Seven strictly correlated electrons in a harmonic dot

In the continuous plane, seven electrons have the angle-averaged density ρ of oscillator orbitals of unit length. By radial nodes and angular momentum, the occupations are 1 in (0, 0), 2 in (0, 1), 1 in (1, 0), 2 in (0, 2) and 1 in (1, 1). Pairs at distance d repel with w = 1/d. V is the least mean repulsion of any plan, a joint distribution of the 7 positions with density ρ.

Bounds on V are rounded outwards (lower ones down, upper ones up), and percentages come from the printed numbers unless stated otherwise.

A first bound uses only ∫r²ρ = 1·1 + 2·2 + 1·3 + 2·3 + 1·4 = 18. As Σ_{i<j} d² = 7Σ|r_i|² − |Σr_i|², the mean d² of the 21 pairs is at most (1/3)·18 = 6, and since w is falling and convex in d², V is at least 21 times w at that d²: V ≥ 8.5.

Upper bounds. The mean number N(r) within r is 1, 2, … at r = 0.717, 1.04, 1.32, 1.58, 1.85, 2.19. Cut ρ into 1400 thin annuli of equal weight, deal them into 200 equally likely configurations, optimize each one's angles and rotate it at random. Placing electrons at N(r) = t, 1 + t, 2 + t, … for 0 < t < 1 gives V ≤ 10.4579, the zigzag t, 2 − t, 2 + t, 4 − t, 4 + t, … gives 10.4035, and annealing the deal gives 10.3886 (3 s).

Lower bounds. Suppose w ≥ g = u(r) + u(r′) + Σ_{l≤L} K_l(r, r′) cos lθ at all radii and mutual angles θ, where each kernel K_l is positive semidefinite. Summed over all pairs and self-pairs, its term is a sum of squared multipole moments, which average at least those of ρ (zero for l > 0). So V ≥ 6∫ρu + ½∬ρρK₀ − ½Σ∫ρK_l(r, r). A semidefinite program finds g in 18 radial splines, and interval arithmetic checks it everywhere, lowering it slightly where needed. Gaps to the best plan are relative to its repulsion:
L | unknowns | V ≥ | gap | time | g at r = r′ = 1.5
0 | 171 | 7.8885 | 24% | 5 s | 0.333
1 | 342 | 9.7467 | 6.2% | 8 s | 0.466 + 0.180 cos θ
2 | 513 | 10.2554 | 1.3% | 6 s | 0.539 + 0.279 cos θ + 0.073 cos 2θ
3 | 684 | 10.3685 | 0.19% | 6 s | 0.580 + 0.339 cos θ + 0.117 cos 2θ + 0.029 cos 3θ
4 | 855 | 10.3768 | 0.11% | 8 s | 0.595 + 0.363 cos θ + 0.135 cos 2θ + 0.041 cos 3θ + 0.007 cos 4θ
6 | 1197 | 10.3774 | 0.11% | 14 s | 0.594 + 0.362 cos θ + 0.135 cos 2θ + 0.041 cos 3θ + 0.007 cos 4θ
Terms of g under 0.0005 in size are left out.

So 10.3774 ≤ V ≤ 10.3886. What follows is uncertified. In the best plan, multipole fluctuations account for 4% of the unrounded gap (l = 0), 18% (l = 1), 11% (l = 2), 11% (l = 4) and 3% (l = 5). The rest is any other l, w − g on the plan's pairs, and discretization.

The bound's derivative approximates the Kantorovich potential v = δV/δρ; a trap −v would balance the repulsion. The last three columns are averages over the best plan, for an electron at r and for the count within r:
r | N(r) | ρ | v − v(2.7) | r² × outward force | distance to nearest neighbour | count's variance
0.32 | 0.20 | 0.63 | 2.28 | 0.04 | 1.3 | 0.16
0.55 | 0.60 | 0.62 | 2.16 | 0.19 | 1.4 | 0.24
0.81 | 1.26 | 0.57 | 1.96 | 0.59 | 1.3 | 0.19
1 | 1.85 | 0.53 | 1.77 | 1.09 | 1.4 | 0.38
1.2 | 2.54 | 0.48 | 1.55 | 1.69 | 1.4 | 0.37
1.4 | 3.29 | 0.43 | 1.31 | 2.43 | 1.3 | 0.21
1.5 | 3.68 | 0.41 | 1.19 | 2.76 | 1.5 | 0.32
1.7 | 4.44 | 0.35 | 0.948 | 3.32 | 1.5 | 0.46
1.9 | 5.16 | 0.28 | 0.723 | 3.86 | 1.5 | 0.67
2.1 | 5.77 | 0.21 | 0.516 | 4.36 | 1.6 | 0.18
2.4 | 6.43 | 0.11 | 0.238 | 5.00 | 1.7 | 0.25
2.7 | 6.78 | 0.046 | 0 | 5.40 | 1.9 | 0.17

How closely the rounded series for g follow w at r = r′ = 1.5:
θ | w | L = 1 | L = 2 | L = 4 | L = 6
15° | 2.554 | 0.640 | 0.872 | 1.095 | 1.093
30° | 1.288 | 0.622 | 0.817 | 0.973 | 0.972
45° | 0.871 | 0.593 | 0.736 | 0.816 | 0.814
60° | 0.667 | 0.556 | 0.642 | 0.665 | 0.663
75° | 0.548 | 0.513 | 0.548 | 0.547 | 0.545
90° | 0.471 | 0.466 | 0.466 | 0.467 | 0.466
105° | 0.420 | 0.419 | 0.404 | 0.417 | 0.416
120° | 0.385 | 0.376 | 0.363 | 0.384 | 0.383
150° | 0.345 | 0.310 | 0.334 | 0.345 | 0.344
180° | 0.333 | 0.286 | 0.333 | 0.333 | 0.333

Each program's dual is a relaxed pair distribution. In any plan 7 + 2⟨Σ_{i<j} cos lθ⟩ is a mean square, but these distributions need to keep it nonnegative only for l ≤ L:
l | L = 1 | L = 2 | L = 4 | L = 6 | plan
1 | 0.3 | 0.2 | 0.1 | 0.1 | 0.1
2 | −29 | 1.4 | 1.8 | 1.9 | 2.2
3 | 25 | −20 | 0.6 | 0.6 | 0.3
4 | 30 | 30 | 1.0 | 1.1 | 2.8
5 | −15 | 5 | 14 | 15 | 17
6 | −2.9 | 19 | 10 | 11 | 9

Some of the plan's configurations, as radii and angles from the outermost, with their repulsion before rounding:
2.9 at 0°, 1.7 at 180°, 1.5 at 248°, 1.5 at 111°, 1.2 at 317°, 1.2 at 43°, 0.23 at 180°: repulsion 10.4
2.6 at 0°, 1.8 at 161°, 1.7 at 234°, 1.4 at 95°, 1.2 at 300°, 0.92 at 25°, 0.39 at 189°: repulsion 10.4
2.5 at 0°, 1.9 at 144°, 1.9 at 221°, 1.4 at 79°, 1.3 at 286°, 0.80 at 4°, 0.50 at 182°: repulsion 10.4
2.4 at 0°, 2.0 at 146°, 1.9 at 226°, 1.4 at 82°, 1.3 at 289°, 0.76 at 9°, 0.60 at 181°: repulsion 10.3
2.2 at 0°, 2.2 at 163°, 2.0 at 245°, 1.4 at 100°, 1.0 at 302°, 0.81 at 36°, 0.68 at 192°: repulsion 10.4